The one-electron bond of charges 0.7 and 0.49, over all distances

In atomic units and in the continuum, h = −∇²/2 − 0.7/r₁ − 0.49/r₂ has the ground-state energy ε when its centres are fixed R apart. Bound E, the least value of ε + 0.343/R.

Final and intermediate bounds are rounded outwards (lower ones down, upper ones up), with their coefficients and those of P rounded in the safe direction. The gap comes from the printed bounds.

1. Local energies at a few distances. Put ξ = (r₁ + r₂)/R, η = (r₂ − r₁)/R, x = (1 − η)/2 and ψ = (ξ + c)^σ·e^(βη − pξ)P(x), with σ = 1.19R/(2p) − 1. Then hψ/ψ + 2p²/R² = (GP/P − f)/(2r₁r₂), where y = 1/(ξ + c),
f = σ[2pc + σ + 1 − 2(p(c² − 1) + cσ)y + (σ − 1)(c² − 1)y²] and GP = x(1 − x)(4(p² − β²)P + 4βP′ − P″) + (1 − 2x)((2β − 0.21R)P − P′).
By Barta's inequality, P > 0 and GP ≥ P·max f prove that h is at least −2p²/R². P comes from the power series, and a polynomial is nonnegative on [0, 1] if its coefficients' running sums are.
R = 1.2, p = 0.648: σ = 1.428/1.296 − 1 ≈ 0.10185, and c = 0.94 gives f ≤ 0.2364 − 0.0041y + 0.0107y² ≤ 0.2372 for 0 < y ≤ 1/1.94. With β = 0.2, P = 1 − 0.09x + 0.245x² + 0.031x³ has GP − 0.2372P = 0.0008 − 0.000356x + 0.00340456x² + 0.48818616x³ − 0.408773824x⁴ − 0.047108096x⁵ ≥ 0. So R²ε ≥ −0.839808.
R = 1.6, p = 0.824: σ = 1.904/1.648 − 1 ≈ 0.15534, and c = 0.93 gives f ≤ 0.4176 − 0.0102y + 0.0178y² ≤ 0.4176 for 0 < y ≤ 1/1.93. With β = 0.2, P = 1 − 0.354x + 0.39x² − 0.034x³ + 0.047x⁴ has GP − 0.4176P = 0.0004 + 0.0018784x − 0.000086016x² − 0.001905024x³ + 0.076029504x⁴ + 0.050612224x⁵ − 0.120127488x⁶ ≥ 0. So R²ε ≥ −1.357952.
R = 2.2, p = 1.08: σ = 2.618/2.16 − 1 ≈ 0.21204, and c = 0.9 gives f ≤ 0.670 + 0.007y + 0.032y² ≤ 0.683 for 0 < y ≤ 1/1.9. With β = 0.3, P = 1 − 0.545x + 0.645x² − 0.087x³ + 0.13x⁴ has GP − 0.683P = 0.002625x + 0.001743x² + 0.007859x³ + 0.3386628x⁴ + 0.2744352x⁵ − 0.559728x⁶ ≥ 0. So R²ε ≥ −2.3328.
R = 3.1, p = 1.43: σ = 3.689/2.86 − 1 ≈ 0.28986, and c = 0.9 gives f ≤ 1.120 + 0.007y + 0.040y² ≤ 1.135 for 0 < y ≤ 1/1.9. With β = 0.5, P = 1 − 0.79x + 0.98x² − 0.19x³ + 0.3x⁴ + 0.04x⁵ has GP − 1.135P = 0.004 + 0.02254x + 0.019656x² + 0.033192x³ + 0.036688x⁴ + 2.477164x⁵ − 2.294616x⁶ − 0.287184x⁷ ≥ 0. So R²ε ≥ −4.0898.
R = 4.3, p = 1.87: σ = 5.117/3.74 − 1 ≈ 0.36818, and c = 0.9 gives f ≤ 1.744 + 0.018y + 0.045y² ≤ 1.766 for 0 < y ≤ 1/1.9. With β = 1, P = 1 − 0.67x + 1.05x² + 0.16x³ + 0.64x⁴ + 0.45x⁵ + 0.43x⁶ has GP − 1.766P = 0.001 + 0.02183x + 0.028238x² − 0.032068x³ + 0.201836x⁴ − 0.131162x⁵ + 16.207386x⁶ − 11.463172x⁷ − 4.294668x⁸ ≥ 0. So R²ε ≥ −6.9938.
R = 6.2, p = 2.54: σ = 7.378/5.08 − 1 ≈ 0.45236, and c = 0.9 gives f ≤ 2.726 + 0.069y + 0.048y² ≤ 2.776 for 0 < y ≤ 1/1.9. With β = 1.6, P = 1 − 0.88x + 1.28x² + 0.29x³ + 1.32x⁴ + 1.48x⁵ + 1.88x⁶ + 2.02x⁷ has GP − 2.776P = 0.002 + 0.03104x + 0.037808x² + 0.053924x³ − 0.046536x⁴ + 0.011232x⁵ + 0.033904x⁶ + 128.74052x⁷ − 95.984624x⁸ − 31.444128x⁹ ≥ 0. So R²ε ≥ −12.9032.

2. Between them. R²ε is concave, since in units of R the operator R²h is linear in R. So it lies above its chords, and for U = ε + 0.343/R:
R ≤ 0.93: the united atom gives R²ε ≥ −0.70805R², and U ≥ −0.3393.
0.93 to 1.2: R²ε ≥ 0.1709 − 0.8423R, so U ≥ 0.1709/R² − 0.4993/R ≥ −0.3393, with the minimum at R = 0.93.
1.2 to 1.6: R²ε ≥ 0.7146 − 1.2954R, so U ≥ 0.7146/R² − 0.9524/R ≥ −0.3174, with the minimum at R ≈ 1.50.
1.6 to 2.2: R²ε ≥ 1.2417 − 1.6248R, so U ≥ 1.2417/R² − 1.2818/R ≥ −0.3308, with the minimum at R ≈ 1.94.
2.2 to 3.1: R²ε ≥ 1.9622 − 1.9523R, so U ≥ 1.9622/R² − 1.6093/R ≥ −0.3300, with the minimum at R ≈ 2.44.
3.1 to 4.3: R²ε ≥ 3.4122 − 2.42R, so U ≥ 3.4122/R² − 2.077/R ≥ −0.3161, with the minimum at R ≈ 3.29.
4.3 to 6.2: R²ε ≥ 6.3804 − 3.1103R, so U ≥ 6.3804/R² − 2.7673/R ≥ −0.3001, with the minimum at R ≈ 4.61.
R ≥ 6.2: ε rises with R (Lieb and Simon), so U ≥ −12.9032/6.2² ≥ −0.3357.
The least of these gives E ≥ −0.3393.

3. A trial state at R = 2. Take e^(−0.92ξ)Y with Y = 1 + 0.26η + 0.2η². The volume element is (ξ² − η²)dξ dη. So for charges Z₁ and Z₂ and a decay rate w in ξ, ⟨h⟩ = 2⟨w²(ξ² − 1) + (1 − η²)Y′²/Y² − R(Z₁ + Z₂)ξ − R(Z₁ − Z₂)η⟩/(R²⟨ξ² − η²⟩), with separate averages over ξ and η. The weight e^(−1.84ξ) on ξ > 1 gives ⟨ξ⟩ = 71/46 and ⟨ξ²⟩ = 2833/1058. Also
Y² = 1 + 0.52η + 0.4676η² + 0.104η³ + 0.04η⁴ and (1 − η²)Y′² = 0.0676 + 0.208η + 0.0924η² − 0.208η³ − 0.16η⁴.
The weight Y² has mean 8729/7500 on |η| < 1, and gives ⟨η⟩ = 208/1247, ⟨η²⟩ ≈ 0.37166 and ⟨(1 − η²)Y′²/Y²⟩ = 498/8729. So
⟨h⟩ ≈ 2(0.92²·1.6777 + 0.057051 − 2.38·1.5435 − 0.42·0.16680)/(2²(2.6777 − 0.37166)), and ⟨h⟩ ≤ −0.4914. Hence E ≤ −0.4914 + 0.343/2 = −0.3199.

Result: −0.3393 ≤ E ≤ −0.3199. The gap is 25.9% of the trial state's bond energy, 0.0749. Numerical separation gives −0.3201 (uncertified), 0.0192 above the lower bound and 0.0002 below the upper. Against the separated limit −0.245, the bond is worth between 0.0749 and 0.0943. The weakest stretches start at R = 0 and 0.93.